CH₃ torsion in methyl hypochlorite: the A–E splitting

The CH₃ group of methyl hypochlorite (SMILES COCl) turns about its C–O bond. In cm⁻¹, on 2π-periodic functions,

H = −6.22 d²/dφ² + V, V = 1123(1 − cos 3φ)/2 + 5(1 − cos 6φ)/2.

V was fitted to MP2/def2-TZVPP energies along a relaxed scan, and F = 6.22 comes from the reduced moment of inertia; the rounded numbers define H.

H mixes the waves exp(imφ) only within a class of m modulo 3. Let E_A and E_E be the lowest levels for m ≡ 0 and m ≡ 1, and bound δ = E_E − E_A. All claims are about this model, not about experiment.

Bounds, including derived ones, are rounded outwards (lower ones down, upper ones up). Widths, ratios and the difference of two Ritz values come from the printed numbers.

With c = cos 3φ, V = 566.5 − 561.5c − 5c² ≥ 0. The positive function exp(bc) has local energy Hψ/ψ = V + 55.98(bc − b²(1 − c²)). At b = 2.13 that is 312.5243 − 442.2626c + 248.9757c², least at c = 0.888, so by Barta's inequality both levels are at least 116.12.

In plane waves the diagonal is 6.22m² + 564, and m is coupled to m ± 3 by −280.75 and to m ± 6 by −1.25. For E_E keep the 5 waves m = −5, −2, 1, 4, 7, whose diagonal entries are 719.5, 588.88, 570.22, 663.52, 868.78. The lowest eigenvector of this block is about (0.270, 0.561, 0.636, 0.425, 0.164), and gives E_E ≤ 134.2.

Since V ≥ 0 and E_E ≤ 134.2, on the omitted waves H − E_E is at least the diagonal matrix 6.22m² − 134.2, which is 263.88 at m = −8, 487.8 at m = 10, 618.42 at m = −11 and 916.98 at m = 13, and larger beyond. Eliminating them (a Schur complement) therefore takes at most Σₘ H_am H_mb/(6.22m² − 134.2) from the block, as a matrix in a and b. The corners lose 280.75²/263.88 + 1.25²/618.42 = 298.70 at m = −5 and 280.75²/487.8 + 1.25²/916.98 = 161.59 at m = 7; the off-diagonal entries beside them lose 1.33 and 0.719, and the diagonal loses 0.00592 at m = −2 and 0.00320 at m = 4. With 88.0 subtracted from its diagonal, the lowered block has the positive pivots 332.8, 261.8, 178.8, 130.6, 3.9. So E_E ≥ 88.0.

Keeping more waves of least |m| in each class gives (fewer than 3 do not bound δ, and are left out):

waves | E_A | E_E | δ | width/final δ | time
3 | [−2030, 194] | ≤ 198.1 | no bound | – | 5 ms
5 | [104.9, 132.2] | [88.0, 134.2] | [−45, 30] | 1900000 | 20 ms
7 | [122.1, 123.4] | [121.7, 123.8] | [−1.7, 1.7] | 88000 | 30 ms
9 | [122.686, 122.723] | [122.674, 122.743] | [−0.05, 0.06] | 2800 | 40 ms
11 | [122.69733, 122.69797] | [122.6971, 122.6986] | [−0.0009, 0.0013] | 57 | 70 ms
13 | [122.6974774, 122.6974841] | [122.697514, 122.697531] | [2.9×10⁻⁵, 5.4×10⁻⁵] | 0.65 | 90 ms
15 | [122.697478587, 122.697478631] | [122.69751720, 122.69751734] | [3.856×10⁻⁵, 3.876×10⁻⁵] | 0.0052 | 100 ms
17 | [122.69747859337, 122.69747859356] | [122.69751722758, 122.69751722820] | [3.863402×10⁻⁵, 3.863483×10⁻⁵] | 2.1×10⁻⁵ | 200 ms

With 3 waves the omitted floor, 155.5 at |m| = 5, is not above the rounded upper bound 198.1, so E_E has no Schur bound. Barta's bound misses E_A by 6.6, or 170000 times δ, and the Schur bound overtakes it with 7 waves. The two levels' brackets separate with 13 waves. The difference of two Ritz values is no bound: with 11 waves it is 0.00063. For methyl hypochlorite the splitting is 1.1582 to 1.1583 MHz, 6.21×10⁻⁶ of the free rotor's value 6.22 cm⁻¹.

Changing one thing at a time:

change | waves | E_A | δ | lower end/3.863402×10⁻⁵
CD₃ (F = 3.57) | 21 | [93.663, 93.664] | [1.085×10⁻⁷, 1.087×10⁻⁷] | 0.00281
CT₃ (F = 2.66) | 25 | [81.108, 81.109] | [2.364×10⁻⁹, 2.365×10⁻⁹] | 6.12×10⁻⁵
cos 6φ term dropped | 17 | [121.75, 121.76] | [3.99682×10⁻⁵, 3.99688×10⁻⁵] | 1.03
coefficient 1123 lowered to 950 | 17 | [112.69, 112.70] | [0.0001425, 0.0001426] | 3.69
coefficient 1123 raised to 1300 | 19 | [132.16, 132.17] | [1.112×10⁻⁵, 1.113×10⁻⁵] | 0.288

Without the term in cos 6φ H is Mathieu's operator with q = 1123/55.98 ≈ 20.0607. The deep-well formula 335.88·√(2/π)·q^(3/4)·exp(−4√q) gives 4.209×10⁻⁵, which is 1.05 times the certified 3.99682×10⁻⁵.

Gaps and ratios use the printed bounds unless stated. Intermediate decimals and uncertified values are each rounded from full precision. The final splitting is the row with 17 waves.